BH⁵⁺ at a bond length of 1.5: bounding the mean square distance from the axis from both sides by a moment bootstrap

An electron moves around two fixed nuclei on the z axis: A, of charge 5, at z = −0.75, and B, of charge 1, at z = 0.75. The boron nucleus is A, not B. The electron's distances are a from A and b from B. E is the ground-state energy. In atomic units, without the constant Coulomb energy between A and B,
  H = −∇²/2 + V, with V = −5/a − 1/b.
Take it as known from a trial state that E ≤ −13.1674. The trial state's other means are not bounds, however. The task is to bound the mean square distance from the axis in the exact state, without a basis set.

Use the prolate spheroidal coordinates λ = 2(a + b)/3 and μ = 2(a − b)/3, and let p = λ² − μ², so that λ ≥ 1, −1 ≤ μ ≤ 1 and V = 16μ/(3p) − 8λ/p. The lowest state is unique and has no nodes, so it is a function of λ and μ. With Δ = ∇²,
  |∇λ|² = 16(λ² − 1)/(9p), |∇μ|² = 16(1 − μ²)/(9p), ∇λ·∇μ = 0, Δλ = 32λ/(9p), Δμ = −32μ/(9p).
The quantity to bound is the mean of O = −9/16 + 9λ²/16 + 9μ²/16 − 9λ²μ²/16. In the trial state, which comes from a large variational calculation, this mean is about 0.080 (computed).

Let ψ be the lowest state, ⟨X⟩ the mean of X with weight |ψ|², and g = ∇ ln ψ. For any function f, ⟨f(H − E)⟩ = 0, which after integrating by parts reads
  ⟨f|g|²/2 + f(V − E) − Δf/4⟩ = 0.
For any vector field Y, integrating by parts gives
  ⟨Y·g + div Y/2⟩ = 0,
where div(h∇v) = ∇h·∇v + hΔv. Here Y and ∇f must stay bounded near the charges, have no jumps, and grow at most like a power, so that no boundary term is left. The bootstrap keeps a few of these identities, forgets that they come from a wave function, and allows any probability distribution of the configuration and of g that satisfies them. The bound is the most extreme mean of any allowed distribution. An identity that this distribution already satisfies can't improve it alone. One that it violates may not either, if other distributions tie with it. To prove a bound, add the identities with multipliers, so that f and Y become sums. Completing the square in g gives
  ⟨f(V − E) − Δf/4 + div Y/2 − |Y|²/(2f)⟩ ≤ 0, provided that f ≥ 0.
As f ≥ 0, this stays true with E raised to −13.1674. Call the function in these brackets U. Then if O + U ≥ C everywhere, ⟨O⟩ ≥ C, and if O − U ≤ C everywhere, ⟨O⟩ ≤ C. “Proved” means that this was verified rigorously for all configurations by Bernstein subdivision. Proved bounds are rounded outwards. Limits are for ε → 0⁺, and a vanishing probability can still add to a mean that is large there. The distributions are rounded, so they meet even the kept identities only to within about 3% of their terms.

Each round scans a list of 26 simple identities for single additions, taking each f with its matching Y. It also looks for groups, by adding all the identities up to some degree and, if they gain, dropping the least useful in turn. It sets aside additions that gain too little, are numerically doubtful, or would bring more than 6 new identities or 14 in all. Of the rest it keeps the one with the largest estimate of ln(old gap/new gap)/(n + 1), even if another has a better bound. Here n is the number of identities added, and the gap is to the trial state's mean of O. Any other additions shown are picked afterwards, and only if their bounds are worse and don't nearly tie. The tests on the distributions also come afterwards, and play no part in the choice.

First the lower bound. Start with (1) and (2):
  (1) f = 1: ⟨|g|²⟩/2 + 16⟨μ/p⟩/3 − 8⟨λ/p⟩ − E = 0.
  (2) Y = ∇λ: ⟨∇λ·g⟩ + 16⟨λ/p⟩/9 = 0.
These alone give nothing beyond the range of O itself (computed).

Round 1. Some of the candidate identities:
  (3) f = μ: ⟨μ|g|²⟩/2 + 8⟨μ/p⟩/9 − 8⟨λμ/p⟩ + 16⟨μ²/p⟩/3 − E⟨μ⟩ = 0.
  (4) Y = μ∇λ: ⟨μ∇λ·g⟩ + 16⟨λμ/p⟩/9 = 0.
  (5) Y = μ∇μ: ⟨μ∇μ·g⟩ + 8⟨1/p⟩/9 − 8⟨μ²/p⟩/3 = 0.
  (6) f = λ: ⟨λ|g|²⟩/2 − 8⟨λ/p⟩/9 − 8⟨λ²/p⟩ + 16⟨λμ/p⟩/3 − E⟨λ⟩ = 0.
  (7) Y = λ∇μ: ⟨λ∇μ·g⟩ − 16⟨λμ/p⟩/9 = 0.
  (8) Y = ∇μ: ⟨∇μ·g⟩ − 16⟨μ/p⟩/9 = 0.
Adding identities to those kept so far would give (computed):
  (3), (4), (5), (6) and (7): ⟨O⟩ ≥ 0.027
  (8): no gain (meaning under about 1% of what is left to gain)
  (4): no gain
Keep (3), (4), (5), (6) and (7). Leaving one of them out would give, for example (computed):
  (3), (4), (5) and (7) alone: ⟨O⟩ ≥ 0.014
  (3), (4), (5) and (6) alone: no gain
With f = 0.054 + 0.0008λ − 0.039μ and Y = (0.198 − 0.17μ)∇λ + (0.15λ − 0.17μ)∇μ, ⟨O⟩ ≥ 0.026 is proved.
The allowed distribution with the smallest ⟨O⟩ is about this one (computed), which no wave function has:
  probability 0.842 at λ = 1.117, μ = −0.88 (0.18 from A), with g = −3.9∇λ − 3.55∇μ
  probability 0.083 at λ = 1.33, μ = 1 (on the axis, 0.25 from B), with g = −1.74∇λ − 1.84∇μ
  probability 0.075 at λ = 2.2, μ = −1 (on the axis, 0.90 from A), with g = −3.88∇λ − 5.28∇μ

Round 2. Some of the candidate identities, tested on this distribution with E = −13.1674:
  (9) f = λ²: ⟨λ²|g|²⟩/2 + 8⟨1/p⟩/9 − 8⟨λ²/p⟩/3 − 8⟨λ³/p⟩ + 16⟨λ²μ/p⟩/3 − E⟨λ²⟩ = 0.
    Here the left side is 18.3 + 1.7 − 6.7 − 23.5 − 9.9 + 20.5 ≈ 0.4.
  (10) Y = λ²∇λ: ⟨λ²∇λ·g⟩ + 32⟨λ³/p⟩/9 − 16⟨λ/p⟩/9 = 0.
    Here the left side is −6.8 + 10.5 − 3.9 ≈ −0.2.
  (11) Y = μ²∇μ: ⟨μ²∇μ·g⟩ + 16⟨μ/p⟩/9 − 32⟨μ³/p⟩/9 = 0.
    Here the left side is −1.96 − 2.63 + 4.00 ≈ −0.59.
  (12) Y = λ²∇μ: ⟨λ²∇μ·g⟩ − 16⟨λ²μ/p⟩/9 = 0.
    Here the left side is −3.16 + 3.30 ≈ 0.14.
Adding identities to those kept so far would give (computed):
  (9) and (10): ⟨O⟩ ≥ 0.032
  (11): ⟨O⟩ ≥ 0.044
  (12): ⟨O⟩ ≥ 0.028
Keep (11). With f = 0.0661 + 0.001λ − 0.039μ and Y = (0.247 − 0.17μ)∇λ + (0.2λ − 0.2μ − 0.04μ²)∇μ, ⟨O⟩ ≥ 0.042 is proved.
The allowed distribution with the smallest ⟨O⟩ is about this one (computed), which no wave function has:
  probability 0.711 at λ = 1.163, μ = −0.87 (0.22 from A), with g = −3.9∇λ − 3.72∇μ
  probability 0.19 at λ = 1.063, μ = −0.53 (0.40 from A), with g = −3.84∇λ − 3.5∇μ
  probability 0.094 at λ = 1.8, μ = −1 (on the axis, 0.60 from A), with g = −3.9∇λ − 4.86∇μ
  probability 0.005 at λ = 2, μ = 1 (on the axis, 0.75 from B), with g = −2.65∇λ − 5.5∇μ
  probability 0.88ε at λ = 1, μ = ε − 1 (at A), with g = −3.93∇λ − 3.39∇μ

Round 3. Some of the candidate identities, tested on this distribution with E = −13.1674:
  (13) Y = λμ∇λ: ⟨λμ∇λ·g⟩ + 8⟨λ²μ/p⟩/3 − 8⟨μ/p⟩/9 = 0.
    Here the left side is 4.19 − 5.62 + 1.46 ≈ 0.03.
  (8) as above.
    Here the left side is −2.92 + 2.91 ≈ −0.01.
  (14) f = μ²: ⟨μ²|g|²⟩/2 − 8⟨1/p⟩/9 + 8⟨μ²/p⟩/3 − 8⟨λμ²/p⟩ + 16⟨μ³/p⟩/3 − E⟨μ²⟩ = 0.
    Here the left side is 8.9 − 1.7 + 3.9 − 13.1 − 6.9 + 9.1 ≈ 0.2.
  (15) Y = μ²∇λ: ⟨μ²∇λ·g⟩ + 16⟨λμ²/p⟩/9 = 0.
    Here the left side is −2.94 + 2.91 ≈ −0.03.
  (16) Y = λμ∇μ: ⟨λμ∇μ·g⟩ + 8⟨λ/p⟩/9 − 8⟨λμ²/p⟩/3 = 0.
    Here the left side is 2.51 + 1.91 − 4.36 ≈ 0.06.
  (9) as above.
    Here the left side is 19.2 + 1.7 − 6.5 − 22.8 − 11.2 + 19.8 ≈ 0.2.
  (12) as above.
    Here the left side is −3.73 + 3.75 ≈ 0.02.
Adding identities to those kept so far would give (computed):
  (13): no gain
  (8): no gain
  (8), (9), (12), (14), (15) and (16): ⟨O⟩ ≥ 0.069
Keep (8), (9), (12), (14), (15) and (16). Leaving one of them out would give, for example (computed):
  (8), (12), (14), (15) and (16) alone: ⟨O⟩ ≥ 0.048
With f = 0.485 − 0.0375λ − 0.2099μ + 0.008λ² − 0.12μ² and Y = (1.771 − 0.856μ − 0.6μ²)∇λ + (1.8 − 0.702λ − 1.4μ + 0.4λ² + 0.3λμ − 0.53μ²)∇μ, ⟨O⟩ ≥ 0.0689 is proved.

Now the upper bound. Start with (1) and (2).
No bound is found with these alone, so the search first adds (17) and (18):
  (17) f = λ³: ⟨λ³|g|²⟩/2 + 8⟨λ/p⟩/3 − 16⟨λ³/p⟩/3 − 8⟨λ⁴/p⟩ + 16⟨λ³μ/p⟩/3 − E⟨λ³⟩ = 0.
  (18) Y = λ³∇λ: ⟨λ³∇λ·g⟩ + 40⟨λ⁴/p⟩/9 − 8⟨λ²/p⟩/3 = 0.
With f = 0.0173λ³ − 0.015 and Y = (0.02 + 0.03λ³)∇λ, ⟨O⟩ ≤ 0.66 is proved.

Round 1. Some of the candidate identities:
  (19) Y = λ∇λ: ⟨λ∇λ·g⟩ + 8⟨λ²/p⟩/3 − 8⟨1/p⟩/9 = 0.
Adding identities to those kept so far would give (computed):
  (8): ⟨O⟩ ≤ 0.43
  (7): ⟨O⟩ ≤ 0.42
  (3) and (4): ⟨O⟩ ≤ 0.63
  (16): ⟨O⟩ ≤ 0.20
  (19): ⟨O⟩ ≤ 0.57
Keep (16). With f = 0.03λ³ − 0.014 and Y = (0.009 + 0.09λ³)∇λ − 0.1λμ∇μ, ⟨O⟩ ≤ 0.206 is proved.
The allowed distribution with the largest ⟨O⟩ is about this one (computed), which no wave function has:
  probability 0.69 at λ = 1.122, μ = −0.92 (0.15 from A), with g = −4.8∇λ − 3.64∇μ
  probability 0.16 at λ = 1.77, μ = −0.1 (1.3 from A), with g = −3.33∇λ − 0.12∇μ
  probability 0.15 at λ = 1, μ = −0.82 (between A and B, 0.14 from A), with g = −6.19∇λ − 5.13∇μ

Round 2. Some of the candidate identities, tested on this distribution with E = −13.1674:
  (8) as above.
    Here the left side is −3.04 + 3.41 ≈ 0.37.
  (3) as above.
    Here the left side is −13.9 − 1.7 + 16.9 + 9.2 − 10.2 ≈ 0.3.
  (6) as above.
    Here the left side is 18.8 − 2.2 − 21.8 − 11.3 + 15.9 ≈ −0.6.
  (4) as above.
    Here the left side is 3.46 − 3.75 ≈ −0.29.
  (7) as above.
    Here the left side is −3.25 + 3.75 ≈ 0.50.
  (5) as above.
    Here the left side is 2.65 + 1.94 − 4.60 ≈ −0.01.
Adding identities to those kept so far would give (computed):
  (7): ⟨O⟩ ≤ 0.160
  (3) and (4): ⟨O⟩ ≤ 0.187
  (8): ⟨O⟩ ≤ 0.167
  (5): ⟨O⟩ ≤ 0.198
  (3), (4), (6) and (8): ⟨O⟩ ≤ 0.120
Keep (3), (4), (6) and (8). Leaving one of them out would give, for example (computed):
  (3), (6) and (8) alone: ⟨O⟩ ≤ 0.142
  (3), (4) and (8) alone: ⟨O⟩ ≤ 0.149
With f = 0.1192 − 0.04λ − 0.09μ + 0.0513λ³ and Y = (0.3896 − 0.3μ + 0.177λ³)∇λ + (0.45 − 0.35λμ)∇μ, ⟨O⟩ ≤ 0.121 is proved.
The allowed distribution with the largest ⟨O⟩ is about this one (computed), which no wave function has:
  probability 0.615 at λ = 1.204, μ = −0.82 (0.29 from A), with g = −4.03∇λ − 3.39∇μ
  probability 0.17 at λ = 1, μ = −0.89 (between A and B, 0.083 from A), with g = −3.96∇λ − 3.62∇μ
  probability 0.15 at λ = 1.273, μ = −1 (on the axis, 0.20 from A), with g = −3.99∇λ − 3.39∇μ
  probability 0.048 at λ = 1.89, μ = −0.2 (1.3 from A), with g = −4.03∇λ − 1.43∇μ
  probability 0.013 at λ = 1, μ = 0.84 (between A and B, 0.12 from B), with g = −5.73∇λ − 2.84∇μ
  probability 0.004 at λ = 1.07, μ = 1 (on the axis, 0.053 from B), with g = −6.22∇λ − 1.5∇μ

Round 3. Some of the candidate identities, tested on this distribution with E = −13.1674:
  (7) as above.
    Here the left side is −3.10 + 3.12 ≈ 0.02.
  (5) as above.
    Here the left side is 2.21 + 1.72 − 3.95 ≈ −0.02.
  (11) as above.
    Here the left side is −1.96 − 2.77 + 4.27 ≈ −0.46.
  (20) Y = λμ²∇λ: ⟨λμ²∇λ·g⟩ + 8⟨λ²μ²/p⟩/3 − 8⟨μ²/p⟩/9 = 0.
    Here the left side is −3.48 + 5.00 − 1.32 ≈ 0.20.
Adding identities to those kept so far would give (computed):
  (7): no gain
  (5): ⟨O⟩ ≤ 0.118
  (11): ⟨O⟩ ≤ 0.112
  (20): ⟨O⟩ ≤ 0.105
Keep (20). With f = 0.1283 + 0.002λ − 0.087μ + 0.02234λ³ and Y = (0.463 − 0.3μ + 0.066λ³ + 0.12λμ²)∇λ + (0.5 − 0.34λμ)∇μ, ⟨O⟩ ≤ 0.107 is proved.
The allowed distribution with the largest ⟨O⟩ is about this one (computed), which no wave function has:
  probability 0.621 at λ = 1.169, μ = −0.75 (0.31 from A), with g = −3.77∇λ − 3.45∇μ
  probability 0.25 at λ = 1.333, μ = −1 (on the axis, 0.25 from A), with g = −3.98∇λ − 3.52∇μ
  probability 0.1 at λ = 1, μ = −0.93 (between A and B, 0.053 from A), with g = −3.9∇λ − 3.49∇μ
  probability 0.018 at λ = 2.4, μ = −0.1 (1.7 from A), with g = −3.13∇λ − 1.29∇μ
  probability 0.006 at λ = 1, μ = 0.87 (between A and B, 0.098 from B), with g = −4.66∇λ − 2.65∇μ
  probability 0.005 at λ = 1.2, μ = 1 (on the axis, 0.15 from B), with g = −5.12∇λ − 1.1∇μ

Round 4. Some of the candidate identities, tested on this distribution with E = −13.1674:
  (7) as above.
    Here the left side is −3.09 + 3.13 ≈ 0.04.
  (21) Y = λ²μ∇λ: ⟨λ²μ∇λ·g⟩ + 32⟨λ³μ/p⟩/9 − 16⟨λμ/p⟩/9 = 0.
    Here the left side is 5.07 − 8.32 + 3.13 ≈ −0.12.
  (22) f = λμ: ⟨λμ|g|²⟩/2 + 16⟨λμ²/p⟩/3 − 8⟨λ²μ/p⟩ − E⟨λμ⟩ = 0.
    Here the left side is −11.8 + 8.6 + 16.1 − 12.7 ≈ 0.2.
  (13) as above.
    Here the left side is 3.99 − 5.38 + 1.38 ≈ −0.01.
  (19) as above.
    Here the left side is −4.83 + 6.47 − 1.67 ≈ −0.03.
  (23) f = λ²μ: ⟨λ²μ|g|²⟩/2 + 8⟨μ/p⟩/9 − 16⟨λ²μ/p⟩/9 − 8⟨λ³μ/p⟩ + 16⟨λ²μ²/p⟩/3 − E⟨λ²μ⟩ = 0.
    Here the left side is −14.5 − 1.4 + 3.6 + 18.7 + 9.8 − 15.4 ≈ 0.8.
Adding identities to those kept so far would give (computed):
  (7): no gain
  (13) and (22): ⟨O⟩ ≤ 0.1015
  (19): no gain
  (21) and (23): ⟨O⟩ ≤ 0.0974
  (13): ⟨O⟩ ≤ 0.1035
Keep (21) and (23). Leaving one of them out would give, for example (computed):
  (21) alone: ⟨O⟩ ≤ 0.0996
  (23) alone: ⟨O⟩ ≤ 0.0977
With f = 0.02324 + 0.03λ − 0.076μ + 0.02141λ³ + 0.026λ²μ and Y = (0.192 − 0.2μ + 0.066λ³ + 0.05λ²μ + 0.09λμ²)∇λ + (0.24 − 0.193λμ)∇μ, ⟨O⟩ ≤ 0.098 is proved.

Together, 0.0689 ≤ ⟨O⟩ ≤ 0.098.